Sharing the kinetic energy among the terms of the potential −0.25/r + 0.25√r + 0.25r + r²

In the continuum in three dimensions, H = −∇² + V(r) (ħ = 1, mass ½), with V(r) = −0.25/r + 0.25√r + 0.25r + r². Bound the lowest level E for ℓ = 0, ℓ = 2 and ℓ = 4 by splitting H into four one-term problems. Errors, in brackets, are relative to the kinetic energy.

Bounds are rounded outwards (lower ones down, upper ones up), and the scaled levels ε are rounded down. Errors come from the printed numbers.

Give each term a share x of T = −∇². The lowest level of a sum is at least the sum of the lowest levels, which by scaling are 0.0625ε/x for −0.25/r, 0.25^(4/5) x^(1/5) ε for 0.25√r, 0.25^(2/3) x^(1/3) ε for 0.25r and √x ε for r². Each ε is the level for coefficients of unit size. It depends on λ, where the centrifugal term is (λ² − ¼)/r². For −1/r, ε = −1/(1 + 2λ)². For r², ε = 2 + 2λ. Validated node counts bound ε from below in the other cases. The best shares make ⟨T⟩ equal in the pieces' own ground states. Next, λ²/r² can have its own shares y, so that a piece's kinetic part is proportional to x(−d²/dr² − 1/(4r²)) + yλ²/r², and its own λ is λ√(y/x). The best y make the pieces agree on ⟨1/r²⟩ too. Moments are uncertified, as is a piece's slack, which is its energy in the true state minus its lowest level. Errors are measured from the middle of the true level's interval.

For ℓ = 0, λ = 0.5, and the true level has 3.236290 < E < 3.236291, ⟨T⟩ ≈ 1.68 and ⟨1/r²⟩ ≈ 2.36. With ε = −0.25, 1.83339, 2.3381 and 3, equal shares give −0.063 + 0.458 + 0.585 + 1.500, or E ≥ 2.48 (45%), and ⟨T⟩ ≈ 0.250, 0.367, 0.779 and 3.00. Shares 0.0962, 0.037, 0.0783 and 0.7885 give −0.1624 + 0.3128 + 0.3970 + 2.6639, or E ≥ 3.211 (1.5%), with ⟨T⟩ ≈ 1.69, 1.69, 1.69 and 1.69, and ⟨1/r²⟩ ≈ 3.38, 2.57, 2.44 and 2.25. With both kinds of share:
term | x | y | own λ | ε | level | ⟨1/r²⟩ | share of slack
−0.25/r | 0.05 | 0.169 | 0.91924 | −0.124117 | −0.155146 | 2.38 | 78%
0.25√r | 0.034 | 0.0431 | 0.56295 | 1.86803 | 0.313351 | 2.38 | 7%
0.25r | 0.077 | 0.0821 | 0.51629 | 2.35639 | 0.397836 | 2.38 | 4%
r² | 0.839 | 0.7058 | 0.45860 | 2.91719 | 2.672057 | 2.38 | 11%
This sums to E ≥ 3.2280 (0.49%), so y removes 67% of the error. The radial function exp(−½(r/b)²) has ⟨H⟩ ≈ 1.5/b² − 0.282095/b + 0.259263√b + 0.282095b + 1.5b². At b = 0.944 that is 1.68324 − 0.29883 + 0.25190 + 0.26630 + 1.33670, so E ≤ 3.2394 (0.19%). The radial function exp(−½(r/b)^1.9) has ⟨H⟩ ≈ 1.371388/b² − 0.272696/b + 0.264563√b + 0.294275b + 1.6428218b². At b = 0.902 that is 1.685572 − 0.302324 + 0.251265 + 0.265436 + 1.336606, so E ≤ 3.23656 (0.016%).

For ℓ = 2, λ = 2.5, and the true level has 7.622840 < E < 7.622841, ⟨T⟩ ≈ 3.69 and ⟨1/r²⟩ ≈ 0.425. With ε = −1/36, 2.65756, 4.24818 and 7, equal shares give −0.007 + 0.664 + 1.062 + 3.500, or E ≥ 5.21 (65%), and ⟨T⟩ ≈ 0.0278, 0.532, 1.42 and 7.00. Shares 0.0217, 0.0221, 0.0593 and 0.8969 give −0.08001 + 0.40899 + 0.65743 + 6.62934, or E ≥ 7.6157 (0.19%), with ⟨T⟩ ≈ 3.69, 3.70, 3.70 and 3.70, and ⟨1/r²⟩ ≈ 0.492, 0.449, 0.438 and 0.422. With both kinds of share:
term | x | y | own λ | ε | level | ⟨1/r²⟩
−0.25/r | 0.0069 | 0.0265 | 4.8993 | −0.00857546 | −0.077676 | 0.426
0.25√r | 0.016 | 0.0245 | 3.0936 | 2.83937 | 0.409636 | 0.425
0.25r | 0.05 | 0.063 | 2.8062 | 4.5015 | 0.658123 | 0.425
r² | 0.9271 | 0.886 | 2.4440 | 6.88791 | 6.632095 | 0.425
This sums to E ≥ 7.62217 (0.018%), so y removes 91% of the error. The radial function r² exp(−½(r/b)²) has ⟨H⟩ ≈ 3.5/b² − 0.1504506/b + 0.3327205√b + 0.451352b + 3.5b². At b = 0.973 that is 3.696940 − 0.154625 + 0.328198 + 0.439165 + 3.313552, so E ≤ 7.62323 (0.011%).

For ℓ = 4, λ = 4.5, and the true level has 11.826026 < E < 11.826027, ⟨T⟩ ≈ 5.72 and ⟨1/r²⟩ ≈ 0.232. With ε = −0.01, 3.21233, 5.79442 and 11, equal shares give −0.003 + 0.803 + 1.449 + 5.500, or E ≥ 7.74 (71%), and ⟨T⟩ ≈ 0.0100, 0.642, 1.93 and 11.0. Shares 0.0105, 0.0163, 0.049 and 0.9242 give −0.059524 + 0.465168 + 0.841464 + 10.574885, or E ≥ 11.8219 (0.072%), with ⟨T⟩ ≈ 5.67, 5.71, 5.72 and 5.72, and ⟨1/r²⟩ ≈ 0.252, 0.239, 0.237 and 0.231. With both kinds of share:
term | x | y | own λ | ε | level | ⟨1/r²⟩
−0.25/r | 0.003 | 0.0118 | 8.9247 | −0.00281454 | −0.058636 | 0.232
0.25√r | 0.011 | 0.0174 | 5.6597 | 3.4771 | 0.465423 | 0.232
0.25r | 0.04 | 0.0511 | 5.0862 | 6.2087 | 0.842650 | 0.232
r² | 0.946 | 0.9197 | 4.4370 | 10.874 | 10.576328 | 0.232
This sums to E ≥ 11.82576 (0.0047%), so y removes 94% of the error. The radial function r⁴ exp(−½(r/b)²) has ⟨H⟩ ≈ 5.5/b² − 0.114629/b + 0.376291√b + 0.573145b + 5.5b². At b = 0.981 that is 5.715111 − 0.116849 + 0.372699 + 0.562255 + 5.292986, so E ≤ 11.82621 (0.0032%).